Stability against breakup of a biexciton on an ionized donor with hole mass 3 and electron mass 1

Five point charges move in continuous three-dimensional space, with H = Σ pᵢ²/2mᵢ + Σᵢ<ⱼ qᵢqⱼ/rᵢⱼ and ħ = 1. Particles 1 to 5 have charges +1, +1, +1, −1, −1 and masses ∞, 3, 3, 1, 1. E is the bottom of the spectrum, with identical particles symmetric in space. Labels such as 14 name groups of particles. Is there a bound state, and by how much?

All bounds are rounded outwards (lower ones down, upper ones up). Percentages come from the printed numbers and, except the first trial function's, are rounded down.

By the HVZ theorem the continuum starts at the lowest breakup into two fragments. A trial energy proves binding only against lower bounds on those. A fragment with no attraction counts as 0, and a pair with attraction −g/r and ν = 1/mᵢ + 1/mⱼ has −g²/(2ν). Triples are bounded below by a verified local energy (Barta) or by their pairs, and quadruples by a splitting into triples or by H₂'s clamped-nuclei curve. Upper bounds come from Gaussians or from their own breakups. Rounded outwards:
14, 15: g = 1, ν = 1, energy −0.5
24, 25, 34, 35: g = 1, ν = 4/3, energy −0.375
124, 125, 134, 135: [−0.50494, −0.50285], at least 0.57% below its pair 14
145: [−0.53050, −0.52774], at least 5.5% below its pair 14
234, 235: [−0.40201, −0.40026], at least 6.7% below its pair 24
245, 345: [−0.39500, −0.39213], at least 4.5% below its pair 24
1234, 1235: [−0.67563, −0.50285]
1245, 1345: [−1.03800, −0.93535]
2345: [−0.85519, −0.78340]

The breakups, up to symmetry, are:
fragments | their charges | energy
1245 + 3 | 0, +1 | [−1.03800, −0.93535]
234 + 15 | +1, 0 | [−0.90201, −0.90026]
124 + 35 | +1, 0 | [−0.87994, −0.87785]
2345 + 1 | 0, +1 | [−0.85519, −0.78340]
145 + 23 | −1, +2 | [−0.53050, −0.52774]
1234 + 5 | +2, −1 | [−0.67563, −0.50285]
245 + 13 | −1, +2 | [−0.39500, −0.39213]
123 + 45 | +3, −2 | 0
The lowest is 1245 + 3.

A first trial function is exp(−Σ aᵢⱼrᵢⱼ²), with a₁₄ = a₁₅ = 0.12, a₂₄ = a₂₅ = a₃₄ = a₃₅ = 0.029 and the rest zero. Its kinetic energy is (3/2)Σaν ≈ (3/2)(2 × 0.12 × 1 + 4 × 0.029 × 4/3) ≈ 0.592. Each ⟨1/r⟩ is √(8/(πΩ)), where Ω is the pair's resistance in a network of conductances aᵢⱼ: Ω₁₂ = Ω₁₃ = 21.41, Ω₁₄ = Ω₁₅ = 6.976, Ω₂₃ = 34.48, Ω₂₄ = Ω₂₅ = Ω₃₄ = Ω₃₅ = 20.05, Ω₄₅ = 11.24. The potential energy is 2 × 0.3449 − 2 × 0.6042 + 0.2718 − 4 × 0.3564 + 0.4760 ≈ −1.196. The total, about −0.604, is 42% short of −1.03800.

Sums of such Gaussians, symmetrized and with every aᵢⱼ locally optimized as a random search adds terms, under a growing cap on their widths, give in ball arithmetic the upper bounds U. Margins are relative, and rounded down.
Gaussians | U | margin below −1.03800 | below −0.93535 (no proof) | seconds
1 | −0.775 | −25.4% | −17.2% | 0.03
4 | −0.916 | −11.8% | −2.07% | 0.1
12 | −0.962 | −7.33% | 2.84% | 0.8
35 | −0.97958 | −5.63% | 4.72% | 2.5
100 | −0.98312 | −5.29% | 5.10% | 8.1
300 | −0.98369 | −5.24% | 5.16% | 42

The best U is 0.048 below the fragments' own upper bound, but two upper bounds prove nothing. Binding stays unproved until 1245 + 3 can be shown to lie above −0.98369. A separate splitting of H into triples gives E ≥ −1.5936, so the binding energy is at most 0.659.

In the last trial state (⟨1/r⟩ is rounded so as to raise the energy, and ⟨r⟩ is uncertified):
pairs | qᵢqⱼ | ⟨1/r⟩ | ⟨r⟩ | ⟨r⟩ of the pair alone
12, 13 | +1 | 0.39504 | 3.07 | –
14, 15 | −1 | 0.75879 | 2.04 | 1.50
23 | +1 | 0.28334 | 4.28 | –
24, 25, 34, 35 | −1 | 0.49002 | 3.07 | 2.00
45 | +1 | 0.43689 | 2.96 | –